Closing an energy window from both sides: 10 electrons in 8 orbitals of thioformaldehyde with its C–S bond stretched to 3.30 Å

Thioformaldehyde (CH₂S, SMILES C=S), with its C–S bond stretched from 1.61 to 3.30 Å. It lies in the yz plane. Bond lengths in Å: C–H4 1.08. We keep 10 electrons in 8 atom-centred combinations of RHF/cc-pVDZ orbitals, and freeze the other 14. They are 1 = s(S), 2 = sp(C→H4), 3 = s(H4), 4 = sp(C), 5 = px(S), 6 = py(S), 7 = pz(S), 8 = px(C).

H = Σ h_pq E_pq + ½ Σ (pq|rs)(E_pq E_rs − δ_qr E_ps), where E_pq = a_p†a_q + b_p†b_q, and a and b annihilate up and down electrons. Our bounds are for this finite model, defined by these rounded integrals, with h_pq = h_qp, (pq|rs) = (qp|rs) = (rs|pq) and all others zero. Repulsion integrals under 2 were replaced by their mean field. All energies are in millihartree.
h11 = −3728, h22 = −2981, h33 = −2366, h44 = −3001, h55 = −3141, h66 = −3142, h77 = −3204, h88 = −2778, h12 = 5, h13 = −5, h14 = 5, h16 = −4, h17 = −114, h23 = −413, h24 = −144, h26 = −1, h27 = −1, h34 = −92, h36 = 2, h37 = −10, h47 = 7, h67 = −1
(11|11) = 526, (11|22) = 152, (11|33) = 130, (11|44) = 185, (11|55) = 476, (11|66) = 476, (11|77) = 477, (11|88) = 157, (22|22) = 810, (22|33) = 505, (22|44) = 543, (22|55) = 149, (22|66) = 149, (22|77) = 162, (22|88) = 609, (33|33) = 803, (33|44) = 339, (33|55) = 128, (33|66) = 129, (33|77) = 136, (33|88) = 377, (44|44) = 633, (44|55) = 180, (44|66) = 180, (44|77) = 200, (44|88) = 536, (55|55) = 472, (55|66) = 419, (55|77) = 421, (55|88) = 154, (66|66) = 472, (66|77) = 421, (66|88) = 154, (77|77) = 477, (77|88) = 167, (88|88) = 610
(15|15) = 104, (16|16) = 104, (17|17) = 103, (23|23) = 16, (24|24) = 45, (28|28) = 66, (34|34) = 10, (38|38) = 4, (47|47) = 2, (48|48) = 64, (56|56) = 26, (57|57) = 26, (67|67) = 26
(11|14) = −2, (11|17) = −2, (11|23) = −2, (11|34) = 7, (11|47) = −10, (11|58) = −2, (22|12) = 2, (22|14) = −5, (22|17) = 24, (22|23) = 11, (22|24) = 33, (22|26) = −3, (22|27) = 5, (22|34) = −2, (22|47) = −5, (22|58) = −2, (33|13) = −2, (33|14) = −2, (33|16) = 4, (33|17) = 17, (33|23) = 31, (33|24) = 24, (33|26) = −2, (33|27) = 3, (33|34) = −43, (33|37) = −4, (33|67) = 2, (44|14) = −4, (44|17) = 35, (44|23) = −17, (44|24) = 17, (44|34) = 25, (55|14) = −2, (55|23) = −2, (55|34) = 6, (55|47) = −7, (55|58) = −2, (66|14) = −2, (66|23) = −2, (66|34) = 6, (66|47) = −7, (77|17) = 5, (77|23) = −2, (77|34) = 8, (77|47) = −7, (88|12) = 2, (88|14) = −5, (88|17) = 25, (88|23) = −9, (88|24) = 16, (88|26) = −2, (88|27) = 3, (88|34) = 12, (88|47) = −3, (88|58) = −2
(14|17) = −4, (15|48) = 4, (16|24) = 2, (17|34) = 2, (17|47) = 5, (23|24) = 5, (23|34) = −5, (24|34) = −6, (28|38) = 3, (28|48) = 33, (38|48) = 4, (48|57) = 2

We want a narrow window on the energy E of the lowest singlet. Is the lower bound or the trial state more at fault? The variational 2-RDM (two-electron reduced density matrix) lower bound, or bootstrap, is a semidefinite program. Its unknowns are the one- and two-body moments (expectation values), and it minimizes ⟨H⟩ under conditions that the true state meets. The moments that it finds, the minimizer, need not be those of any state. They can be taken real, and averaged over spin rotations and the changes of orbitals' signs that leave H unchanged. We start with the sum rules ⟨N⟩ = 10, ⟨E_pq N⟩ = 10⟨E_pq⟩ and ⟨S²⟩ = 0, and with ⟨O†O⟩ ≥ 0 for every O that removes two electrons (the P condition), adds two (Q) or moves one (G). At each step we try further conditions, going on to larger ones, up to a limit, if none gains much. We shortlist them by their results, and from that list keep the cheapest that gains at least three quarters as much as the best. We then try some larger trial states, and take the smallest that would gain more than that condition did. As if full CI were out of reach, we allow at most 999 coefficients.

For orbital 1, say, n1 = E11, m1 = 2 − n1, q1 = n1 − 1, S1 is its spin, and z1 and s1 project on zero and single occupation. A configuration lists the number of electrons in each orbital. The upper bound comes from a cheap configuration-interaction (CI) trial state, here CI with a fixed number of electrons in each group of orbitals (2 in {1}, 2 in {2,3}, 2 in {4,7}, 3 in {5,6}, 1 in {8}), at −18989.595. Its main configurations, with their weights rounded down, are 21111211 56.5%, 22011211 24.8%, 20211211 15.3%, 21101221 1.0%, 21121201 0.76%, 22001221 0.63%. We pair the orbitals whose charges are most anticorrelated in the minimizer, and later add configurations in order of their gains in perturbation theory. Numbers are computed in floating point unless they are called proved. Proved bounds are rounded outwards. Unproved energies and gains can be off by 1 in their last digit, as we round them so that they add up. Working uses the printed numbers, an expectation value given without working uses the unrounded moments, and a 0 may be a small number rounded.

Step 1. P, Q and G give −19017.896, which leaves a gap of 28.301. We show a few of the moments, rounded, in units of 10⁻⁴. We mostly pick ones that differ a lot from the trial state's, or that a test below depends on.
moment | meaning | trial state | minimizer
q8 | excess electrons in px(C) | 0 | −600
s4 | sp(C) singly occupied | 9677 | 8911
s5 | px(S) singly occupied | 10000 | 7678
q2q8 | excess electrons in sp(C→H4) times excess electrons in px(C) | 0 | −197
S4·S7 | spin correlation of sp(C) and pz(S) | −5083 | −5705
S6·S8 | spin correlation of py(S) and px(C) | 0 | −1458
E42 | an electron from sp(C→H4) to sp(C) | 0 | 1434
Against the trial state, the minimizer changes the terms of H that move no electrons by +2.33. Among the others, it saves most on moving an electron from sp(C→H4) to sp(C) (−26.68), then an electron from s(H4) to sp(C) (−10.86).

Erdahl's T1 condition is ⟨O†O + OO†⟩ ≥ 0 for any sum O of products of three annihilators. The three-body terms cancel. T2 is like T1, but for products of a creator followed by two annihilators. The negative eigenvalues of the whole T1 matrix, over spin orbitals, add up to −3976 in those units, with most weight on products of the orbitals 478 (13%), 238 (8%), 458 (5%) and 447 (5%). Those of T2 add up to −20535, led by 7†48 (5%), 4†48 (3%), 8†47 (3%) and 4†47 (3%).

To find the numbered tests, we scan thousands of simple inequalities at the minimizer, and pick a few that it breaks, favouring short ones with a large estimated gain.

(1) X = −q2 − q3 − q8, or 3 less the electrons in sp(C→H4), s(H4) and px(C), takes integer values, so X² ≥ X.
⟨X⟩ = ⟨−q2 − q3 − q8⟩ = −742 − (−1229) − (−600) = 1087
⟨X²⟩ = ⟨3 − s2 − s3 − s8 + 2 q2q3 + 2 q2q8 + 2 q3q8⟩ = 30000 − 5814 − 5902 − 9383 + 2(−3895) + 2(−197) + 2(91) = 899
⟨½X(X − 1)⟩ = ½(899) − ½(1087) = −94, which is impossible. The trial state gives 0.

(2) W = 3 S4·S7 − 5 S4·S8 vanishes unless sp(C) has an unpaired electron. If only orbital 7 has one too, W ≥ −9/4, and if only 8 has, W ≥ −5/4. If both have, W is −½ in the quartet and −3 or 4 in the doublets. So W ≥ −3 s4.
⟨3 s4 + 3 S4·S7 − 5 S4·S8⟩ = 3(8911) + 3(−5705) − 5(2107) = −917, which is impossible. The trial state gives 1737.

Braces limit O to some orbitals. Three sets in braces give the orbitals for each of O's three factors. Doublet or quartet limits O to that spin. We can ask that a few orbitals have a positive reduced density matrix, with only the electron numbers and spins that the other orbitals can complete. Its higher moments are new unknowns, shared with any other condition on those orbitals.
A condition's cost is its number of Lagrange multipliers: one for an equation or inequality, and r(r + 1)/2 for each spin block with r rows, which makes 6304 for P, Q and G. Its least eigenvalue is that of its matrix at the current minimizer, in the moments' units, with a row for each distinct product of operators. Its gain is the rise in the bound when we add it and solve again. A density matrix has a row for each allowed state. Higher moments are chosen to make the least eigenvalue as large as possible, even where kept conditions share them.
To search for good orbitals for a type of condition, we estimate the gains of many choices, solve with up to three of the most promising, and list the best. Other candidates may just take the orbitals of a numbered test. In all we solve with 11 conditions, and list 8.
condition | cost | least eigenvalue | gain
(1) alone | 1 | – | 0.465
(1) for every choice of orbitals | 56 | – | 0.465
density matrix of {2,3,8} | 105 | −4.0 | 1.533
density matrix of {4,7,8} | 105 | −30 | 0.424
T1 on {2,3,4,8} | 220 | −68 | 2.617
density matrices of {2,3,4}, {2,3,8} and {4,7,8} | 315 | −30 | 2.950
(2) for every choice of orbitals | 336 | – | 0.034
quartet T2 on {2,4,5,8}†{2,3}{3,4,6,8} | 406 | −44 | 0.781
We keep T1 on {2,3,4,8}, and the gap falls to 25.684.

We can also lower the upper bound. The trial state has 34 coefficients, one for each spin-adapted configuration, and we try some with more.
trial state | coefficients | fall in energy
the same CI with 20121211, 21021211 and 11121211 added | 43 | 17.471
the same CI with 20121211, 21021211, 11121211, 21201211, 20111221, 21011221, 22101211 and 12021211 added | 53 | 19.320
multireference CISD (up to two electrons moved from 21111211 or 22011211) | 644 | 20.894
multireference CISD (up to two electrons moved from 21111211, 22011211 or 20211211) | 698 | 21.089
We move to the same CI with 20121211, 21021211 and 11121211 added, at −19007.066, and the gap falls to 8.213.

Step 2.
moment | meaning | trial state | minimizer
s5 | px(S) singly occupied | 10000 | 8408
q4q7 | excess electrons in sp(C) times excess electrons in pz(S) | −280 | −569
S6·S8 | spin correlation of py(S) and px(C) | 0 | −1117
S7·S8 | spin correlation of pz(S) and px(C) | −4558 | −2939
E74 | an electron from sp(C) to pz(S) | 2822 | 3714

The negative eigenvalues of T1 add up to −3598, led by 478 (16%), 458 (9%), 447 (5%) and 448 (4%). Those of T2 add up to −18746, led by 7†48 (5%), 4†48 (4%), 8†47 (4%) and 4†47 (4%).

(3) This tests the amplitude for moving an electron from sp(C→H4) to sp(C) with the T2 operators u = E84a7, v = E82a7 and w = E87a4, writing (u,v) for ⟨u†v + vu†⟩.
(u,u) = ⟨½ + ½ q4q7 − ½ q4q8 − ½ q7q8 − 2 S4·S8⟩ = 397
(v,v) = ⟨½ + ½ q2q7 − ½ q2q8 − ½ q7q8 − 2 S2·S8⟩ = 4081
(w,w) = ⟨½ + ½ q4q7 − ½ q4q8 − ½ q7q8 − 2 S7·S8⟩ = 10591
(u,v) = ⟨½ E42 + ½ E42q7 + E82E48⟩ = 647
(u,w) = ⟨−¼ − ¼ q4q7 + ¼ q4q8 + ¼ q7q8 − S4·S7 + S4·S8 + S7·S8⟩ = 2623
(v,w) = ⟨½ E72E47 − ½ E82E48⟩ = −1464
For O = 5u − v − w, (O,O) = 25(397) + 4081 + 10591 − 10(647) − 10(2623) + 2(−1464) = −11031, which is impossible. The trial state gives 13673.

(4) X = q4 + q7, the electrons in sp(C) and pz(S) less 2, takes integer values, so X² ≥ X.
⟨X⟩ = ⟨q4 + q7⟩ = 402 + 407 = 809
⟨X²⟩ = ⟨2 − s4 − s7 + 2 q4q7⟩ = 20000 − 8988 − 9235 + 2(−569) = 639
⟨½X(X − 1)⟩ = ½(639) − ½(809) = −85, which is impossible. The trial state gives 0.

T2′ extends T2 by letting each of its two squares add its own single annihilators, on any of the same orbitals, to O.
We solve with 21 conditions, and list 9. From a long list like this one we also drop some at random, but never the best of all.
condition | cost | least eigenvalue | gain
(3) with any coefficients | 6 | −454 | 0.070
density matrix of {4,7} | 15 | −11 | 0.039
(4) for every choice of orbitals | 28 | – | 0.040
density matrix of {4,7,8} | 105 | −31 | 0.388
density matrices of {2,3,4}, {2,3,8} and {4,7,8} | 315 | −31 | 0.859
quartet T2 on {2,3,4,5,7,8}†{4,7,8}{5,7,8} | 666 | −221 | 0.173
density matrix of {4,5,7,8} | 902 | −9.4 | 1.260
T1 on {2,3,4,5,7,8} | 2695 | −344 | 1.972
T2′ on {2,3,4,8} | 2928 | −38 | 0.875
We keep T1 on {2,3,4,5,7,8}, and the gap falls to 6.241.

trial state | coefficients | fall in energy
the same CI with 20111221, 21011221 and 12021211 added | 49 | 1.677
CI with no singly occupied orbital (DOCI) | 56 | −963.567
CI with at most two singly occupied orbitals | 476 | −66.094
multireference CISD (up to two electrons moved from 21111211 or 22011211) | 644 | 3.423
We move to multireference CISD (up to two electrons moved from 21111211 or 22011211), at −19010.489, and the gap falls to 2.818.

Step 3.
moment | meaning | trial state | minimizer
m6 | holes in py(S) | 51 | 967
q5 | excess electrons in px(S) | 16 | 1027
s5 | px(S) singly occupied | 9977 | 8962
E74 | an electron from sp(C) to pz(S) | 3166 | 3464
E85 | an electron from px(S) to px(C) | 767 | 1556
Against the trial state, the minimizer changes the terms of H that move no electrons by +2.54. Among the others, it saves most on moving an electron from sp(C) to pz(S) (−2.52), then an electron from px(S) to px(C) (−1.36), then an electron from sp(C→H4) to sp(C) (−1.04).

The negative eigenvalues of T1 add up to −999, led by 688 (11%), 237 (8%), 238 (7%) and 236 (6%). Those of T2 add up to −5286, led by 7†48 (3%), 6†23 (2%), 4†78 (2%) and 8†48 (2%).

We solve with 7 conditions, and list 5.
condition | cost | least eigenvalue | gain
density matrix of {2,3,4,8} | 902 | −0.37 | 0.547
density matrix of {4,5,7,8} | 902 | −1.5 | 0.330
density matrices of {1,2,4,7} and {2,3,4,8} | 1804 | −0.45 | 0.662
quartet T2 on {1,2,3,6,7,8} | 4095 | −6.0 | 0.070
quartet T2 on {2,3,4,5,6,7}†{2,4,5,6,7,8}{3,4,5,6,7,8} | 8001 | −44 | 0.180
We keep the density matrix of {2,3,4,8}, and the gap falls to 2.271.

trial state | coefficients | fall in energy
the same CI with 00221221, 20222200 and 20200222 added | 647 | 0.164
the same CI with 00221221, 20222200, 20200222, 20221021, 20202220, 10222210, 01122220 and 10221121 added | 653 | 0.178
multireference CISD (up to two electrons moved from 21111211, 22011211 or 20211211) | 698 | 0.195
The condition gained more, so the trial state stays.

Step 4.
moment | meaning | trial state | minimizer
q5 | excess electrons in px(S) | 16 | 809
s5 | px(S) singly occupied | 9977 | 9178
q5m6 | excess electrons in px(S) times holes in py(S) | 0 | 629
q5q8 | excess electrons in px(S) times excess electrons in px(C) | −23 | −233
E74 | an electron from sp(C) to pz(S) | 3166 | 3421

The negative eigenvalues of T1 add up to −948, led by 688 (11%), 237 (6%), 238 (6%) and 468 (6%). Those of T2 add up to −5702, led by 7†48 (4%), 4†78 (3%), 6†23 (2%) and 8†48 (2%).

(5) X = m6 − q5 − q8, or 4 less the electrons in px(S), py(S) and px(C), takes integer values, so X² ≥ X.
⟨X⟩ = ⟨m6 − q5 − q8⟩ = 863 − 809 − (−224) = 278
⟨X²⟩ = ⟨2 + m6 − s5 + 2 z6 − s8 − 2 q5m6 + 2 q5q8 − 2 m6q8⟩ = 20000 + 863 − 9178 + 2(11) − 9755 − 2(629) + 2(−233) − 2(11) = 206
⟨½X(X − 1)⟩ = ½(206) − ½(278) = −36, which is impossible. The trial state gives 0.4.

We solve with 8 conditions, and list 7.
condition | cost | least eigenvalue | gain
(5) alone | 1 | – | 0.019
density matrix of {5,6,8} | 105 | −0.75 | 0.019
density matrices of {1,3,4,7} and {4,5,7,8} | 1804 | −1.7 | 0.531
density matrices of {1,2,4,7} and {2,3,4,8} | 1804 | −0.51 | 0.115
quartet T2 on {1,2,3,4,6,7} | 4095 | −23 | 0.067
quartet T2 on {2,3,4,5,6,7}†{2,4,5,6,7,8}{3,4,5,6,7,8} | 8001 | −75 | 0.079
T2′ on {2,3,4,5,7,8}†{4,5,8}{2,4,7,8} | 10263 | −72 | 0.101
The last addition has cut the gain of the density matrices of {1,2,4,7} and {2,3,4,8} from 0.662 to 0.115. We keep the density matrices of {1,3,4,7} and {4,5,7,8}, and the gap falls to 1.740.

trial state | coefficients | fall in energy
the same CI with 00221221, 20222200 and 20200222 added | 647 | 0.164
the same CI with 00221221, 20222200, 20200222, 20221021, 20202220, 10222210, 01122220 and 10221121 added | 653 | 0.178
multireference CISD (up to two electrons moved from 21111211, 22011211 or 20211211) | 698 | 0.195
The condition gained more, so the trial state stays.

Step 5.
moment | meaning | trial state | minimizer
m6 | holes in py(S) | 51 | 776
q5 | excess electrons in px(S) | 16 | 759
s5 | px(S) singly occupied | 9977 | 9225
E74 | an electron from sp(C) to pz(S) | 3166 | 3352
E85 | an electron from px(S) to px(C) | 767 | 1311
Against the trial state, the minimizer changes the terms of H that move no electrons by +1.92. Among the others, it saves most on moving an electron from sp(C) to pz(S) (−1.59), then an electron from px(S) to px(C) (−0.91).

The negative eigenvalues of T1 add up to −876, led by 237 (7%), 238 (7%), 588 (5%) and 234 (5%). Those of T2 add up to −4107, led by 7†48 (3%), 8†23 (3%), 6†23 (2%) and 4†23 (2%).

We solve with 6 conditions, and list 5.
condition | cost | least eigenvalue | gain
density matrices of {1,2,3}, {1,2,4}, {1,2,5} and {1,2,6} | 420 | 0.01 | 0.000
density matrix of {2,3,6,7} | 902 | −0.82 | 0.315
density matrices of {1,2,4,7} and {2,3,4,8} | 1804 | −0.01 | 0.005
quartet T2 on {2,3,4,6,7,8} | 4095 | −25 | 0.041
quartet T2 on {2,3,4,5,6,7,8} | 10878 | −54 | 0.086
We keep the density matrix of {2,3,6,7}, and the gap falls to 1.425.

trial state | coefficients | fall in energy
the same CI with 00221221, 20222200 and 20200222 added | 647 | 0.164
the same CI with 00221221, 20222200, 20200222, 20221021, 20202220, 10222210, 01122220 and 10221121 added | 653 | 0.178
multireference CISD (up to two electrons moved from 21111211, 22011211 or 20211211) | 698 | 0.195
The condition gained more, so the trial state stays.

We stop here, at our limit of five steps.

These five additions cost 6523. Leaving out each addition in turn would lose 0.000, 0.297, 0.738, 0.532 and 0.315. So T1 on {2,3,4,8} could now be dropped. For comparison, with the last trial state, P, Q and G would leave 2.120 with all of T1 at a cost of 15792, or 0.881 with all of T2′ at a cost of 164856.

For the conditions that we kept, the Lagrange multipliers write H as a constant plus terms with nonnegative expectation values (a sum-of-squares certificate, too long to print). Rounding them and the trial state, checking in exact arithmetic and rounding the result outwards proves −19011.914 ≤ E ≤ −19010.488.
Evaluating the certificate in the trial state shows where the remaining gap is, rounded so as to add up: 0.024 in P, 0.178 in Q, 0.374 in G, 0.291 in T1 on {2,3,4,5,7,8}, 0.098 in the density matrix of {2,3,4,8}, 0.363 in the density matrices of {1,3,4,7} and {4,5,7,8} and 0.097 in the density matrix of {2,3,6,7}. The other condition has under 0.001. Full CI, which is affordable here, gives −19010.710, so 0.221 of the gap is the trial state's own error.